Band bottom of a hexagonal array of antidots with plane group p31m

A particle in the infinite continuum has H = −∇²/(4π²) + V. The cell is spanned by two unit vectors 120° apart. With centres in fractional coordinates, V = 15 in discs of radius 0.12 centred at (1/6, 2/3), (1/3, 1/2), (1/2, 1/3), (1/2, 5/6), (2/3, 1/6) and (5/6, 1/2); and V = 0 elsewhere. Bound its least energy E₀.

Bounds are rounded outwards (lower ones down, upper ones up), and each term in a sum's upper bound is rounded up. Percentage widths come from the printed numbers.

The discs fill f = 6×π×0.12²/(√3/2) ≈ 0.313425 of the cell. So ⟨V⟩ ≈ 4.7014, its variance is σ² ≈ 48.42, and 0 ≤ E₀ ≤ 4.71. Wave vectors are listed in the reciprocal basis, so exp(2πi G·r) is periodic for integers G = (h, j), and |G|² = (4/3)[h² + hj + j²]. The ground state is periodic, and every wave but the constant has kinetic energy t = |G|² ≥ 4/3. Temple's bound fails, since 4/3 doesn't exceed ⟨V⟩. Capping all those t at 4/3 lowers H to 4/3 + V minus 4/3 times the projector on the constant. So E is a lower bound if 4/3 + V − E is positive, with harmonic mean at least 4/3. At E = 0.39 that mean is 1/(0.313425/(4/3 + 14.61) + 0.686575/(4/3 − 0.39)) ≈ 1.338.

The Fourier coefficients are V(G) = V f F S, where F = 2J₁(x)/x at x = 2π|G| × radius, and S is the mean of exp(−2πi G·r) over the centres. Let w sum |V(G)|² over a set of equivalent G, so that by Parseval the w total σ². Among the first shells, it vanishes for (2, 0) and (4, 0). Off the constant, H ≥ t, so by the Schur complement any E below 4/3 with Σ w/(t − E) ≤ ⟨V⟩ − E is a lower bound. Try E = −1.95, with F and w calculated from unrounded values:

G | count | t | x | F | S | w | w/(t + 1.95) ≤
(1, 0) | 6 | 4/3 | 0.87 | 0.908 | −0.333 | 12.154 | 3.702
(1, 1) | 6 | 4 | 1.51 | 0.741 | 0.167 + 0.289i | 8.101 | 1.362
(2, 1) | 12 | 28/3 | 2.30 | 0.468 | 0.167 − 0.289i | 6.461 | 0.573
(3, 0) | 6 | 12 | 2.61 | 0.358 | −0.333 | 1.89 | 0.136
(2, 2) | 6 | 16 | 3.02 | 0.221 | −0.5 + 0.866i | 6.471 | 0.361
(3, 1) | 12 | 52/3 | 3.14 | 0.182 | 0.167 − 0.289i | 0.976 | 0.051

The remaining 12.37, or 26% of σ², has t ≥ 76/3 and adds at most 0.454. The total, 6.639, is under ⟨V⟩ − E ≥ 6.651, so E₀ ≥ −1.95, which is worse than 0.39, and even than min V.

Now keep all waves below t = Λ, and write [g] for a function's matrix in them. Schur's bound subtracts ([V²] − [V]²)/(Λ − E) from [V]. Capping the kinetic energy at Λ replaces [V] by [1/(Λ + V − E)]⁻¹ − Λ + E, since a positive g is at least [1/g]⁻¹. Either way, E is a lower bound if t plus that matrix has no eigenvalue below E.

waves | Λ | Ritz (upper) | Schur | capped | width/(⟨V⟩ − E₀) | time
1 | 4/3 | 4.71 | −4.15 | 0.39 | 112% | 3 ms
7 | 4 | 1.04 | −1.85 | 0.67 | 9.6% | 3 ms
19 | 28/3 | 0.90 | 0.48 | 0.77 | 3.4% | 4 ms
73 | 28 | 0.846 | 0.807 | 0.819 | 0.70% | 13 ms
199 | 76 | 0.8381 | 0.8306 | 0.8315 | 0.17% | 0.1 s
595 | 676/3 | 0.8362 | 0.8348 | 0.8348 | 0.036% | 2.3 s

So 0.8348 ≤ E₀ ≤ 0.8362. From 73 waves on, the width falls about as Λ^−1.4. The Ritz state has kinetic energy 0.71, and 0.82% of its weight in the discs, which fill 31%.

Second-order perturbation theory has Σw/t ≈ 9.116 + 2.025 + 0.692 + 0.158 + 0.404 + 0.056, plus at most 0.489. Its energy, in [−8.24, −7.74], is provably too low.

At other strengths:

V scaled by | ⟨V⟩ | capped, one wave | E₀ from 199 waves
−1 | −4.70 | −14.12 | [−10.469, −10.384]
0.25 | 1.18 | 0.32 | [0.588, 0.591]
1 | 4.70 | 0.39 | [0.8315, 0.8381]
4 | 18.81 | 0.41 | [0.948, 0.973]